Cutting an 11-site piece of the square lattice into fragments: lower bounds in the attractive Hubbard model

The sites, with one orbital each, lie on a square grid:

 1   2   3   4   5
         6   7   8   9
                10  11

The 13 nearest-neighbour bonds are 1–2–3–4–5, 6–7–8–9, 10–11, 3–6, 4–7, 5–8, 8–10 and 9–11. The Hamiltonian is H = −t Σ hᵢⱼ + U Σ nᵢ↑nᵢ↓, where hᵢⱼ = Σσ (c†ᵢσ cⱼσ + h.c.) hops along a bond. Here t = 1 and U = −4, so energies are in units of t.

We bound E₀, the lowest energy of this finite lattice model with six electrons, using interacting pieces of at most six sites.

Bounds are rounded outwards (lower ones down, upper ones up, after a tiny safety margin that can shift even round values). Gaps and percentages come from the printed numbers.

From above, the best determinant found gives −16.333 and a Lanczos vector of spin 0 over 27,225 determinants gives E₀ ≤ −17.508, with a hopping energy of −9.33. For a lower bound, put xᵢ = nᵢ − 1 and qᵢ = xᵢ²/2. Since Σxᵢ = −5, the on-site terms equal −4Σqᵢ + 10, and any multiple μ(Σxᵢ + 5) can be subtracted. If H is cut into pieces, E₀ is at least the sum of their lowest eigenvalues, each taken over all electron numbers N and spins S (Anderson's bound).

Start with the bonds. Each term is shared equally among those of the 13 pieces that contain it. Here μ = −1.8, which leaves a constant of 19. Like pieces share a row.

piece | how many | N, S | energy ≥
−h₁₂ − 4q₁ − 2q₂ + 1.8x₁ + 0.9x₂ | 1 | 0, 0 | −5.701
−h₂₃ − 2q₂ − (4/3)q₃ + 0.9x₂ + 0.6x₃ | 4 | 0, 0 | −3.167
−h₃₄ − (4/3)(q₃ + q₄) + 0.6(x₃ + x₄) | 2 | 2, 0 | −2.775
−h₅₈ − 2q₅ − q₈ + 0.9x₅ + 0.45x₈ | 3 | 2, 0 | −2.980
−h₇₈ − (4/3)q₇ − q₈ + 0.6x₇ + 0.45x₈ | 1 | 2, 0 | −2.677
−h₉,₁₁ − 2(q₉ + q₁₁) + 0.9(x₉ + x₁₁) | 2 | 0, 0 | −3.801

So E₀ ≥ 19 − 5.701 − 4×3.167 − 2×2.775 − 3×2.980 − 2.677 − 2×3.801 = −24.138. The pieces' ground states disagree: ⟨q₇⟩ is 0.322 in {7, 8} but 0.500 in {6, 7} (the symmetry-averaged trial state has 0.395). Moving a little of a term to the piece where it contributes the higher energy raises the sum.

The next table tunes the shares, then adds a free-electron piece that spans the whole graph (its minimum is −Σ|one-electron levels|), and then lets overlapping pieces trade terms Sᵢ·Sⱼ, xᵢxⱼ and longer hops that cancel in the sum. Each entry has its own tuned μ. A piece that lies inside a larger one is dropped. A linking piece is a bond that those rings miss, with its neighbours if that makes at most six.

pieces | how many | sites in each | equal | tuned | free piece | trades | gap/hopping energy | seconds
bonds | 13 | 2 | −23.81 | −22.56 | −20.95 | −20.95 | 37% | 1.1
stars (a site and its neighbours) | 10 | 3–5 | −21.98 | −19.29 | −19.20 | −18.72 | 13% | 2.8
connected triples | 21 | 3 | −22.60 | −20.72 | −19.96 | −19.29 | 19% | 6.7
squares with linking pieces | 4 | 4–5 | −19.50 | −19.02 | −18.92 | −18.79 | 14% | 1.4
connected sets of four | 31 | 4 | −21.43 | −19.09 | −19.04 | −18.59 | 12% | 17
fused squares (joined in pairs where they share a bond) with linking pieces | 3 | 4–6 | −18.84 | −18.40 | −18.38 | −18.28 | 8.3% | 2.9

For the fused squares with linking pieces, the three steps remove 33%, 2% and 8% of the equal shares' gap. The connected sets of four end above the squares with linking pieces, although the latter have up to five sites.

Here is a whole certificate on the fused squares with linking pieces, with the shares from the column “trades” rounded. Here μ = −0.4, which leaves a constant of 12. A piece's slack is its mean in the trial state less its bound.

piece | copies | N, S | energy ≥ | slack
−(h₁₂ + h₂₃) − 0.5h₃₄ − 0.4h₃₆ − 4(q₁ + q₂) − 4.3q₃ − 0.1q₆ + 0.4(x₁ + x₂ + x₃) + 0.1x₄ + 0.2x₆ + 0.2x₃x₆ + 0.1x₄x₆ + 0.3S₃·S₄ + 0.7S₃·S₆ − 0.9S₄·S₆ | 1 | 4, 0 | −8.242 | 0.103
−0.5h₃₄ − 0.6h₃₆ − 0.1h₃₈ − (h₄₅ + h₄₇ + h₆₇) + 0.1h₄₈ − 0.8(h₅₈ + h₇₈) + 0.3q₃ − 4(q₄ + q₅ + q₇) − 3.9q₆ − 1.9q₈ + 0.3x₄ + 0.4(x₅ + x₇) + 0.2(x₆ + x₈) − 0.2x₃x₆ − 0.1x₄x₆ − 0.3S₃·S₄ − 0.7S₃·S₆ + 0.9S₄·S₆ | 1 | 4, 0 | −11.885 | 0.284
−0.8(h₈₉ + h₈,₁₀) + 0.1h₈,₁₁ − (h₉,₁₁ + h₁₀,₁₁) − 2.1q₈ − 4(q₉ + q₁₀ + q₁₁) + 0.1x₈ + 0.4(x₉ + x₁₀ + x₁₁) | 1 | 2, 0 | −9.310 | 0.213
0.1h₃₈ − 0.1(h₄₈ + h₈,₁₁) − 0.2(h₅₈ + h₇₈ + h₈₉ + h₈,₁₀) + 0.1x₈ | 1 | free | −0.878 | 0.207

So E₀ ≥ 12 − 8.242 − 11.885 − 9.310 − 0.878 = −18.315. The slacks add up to 0.807, which is this certificate's gap, and 35% of that lies in the piece on {3, 4, 5, 6, 7, 8}. The best entry in the table of all the cuts gives −18.28 ≤ E₀ ≤ −17.508.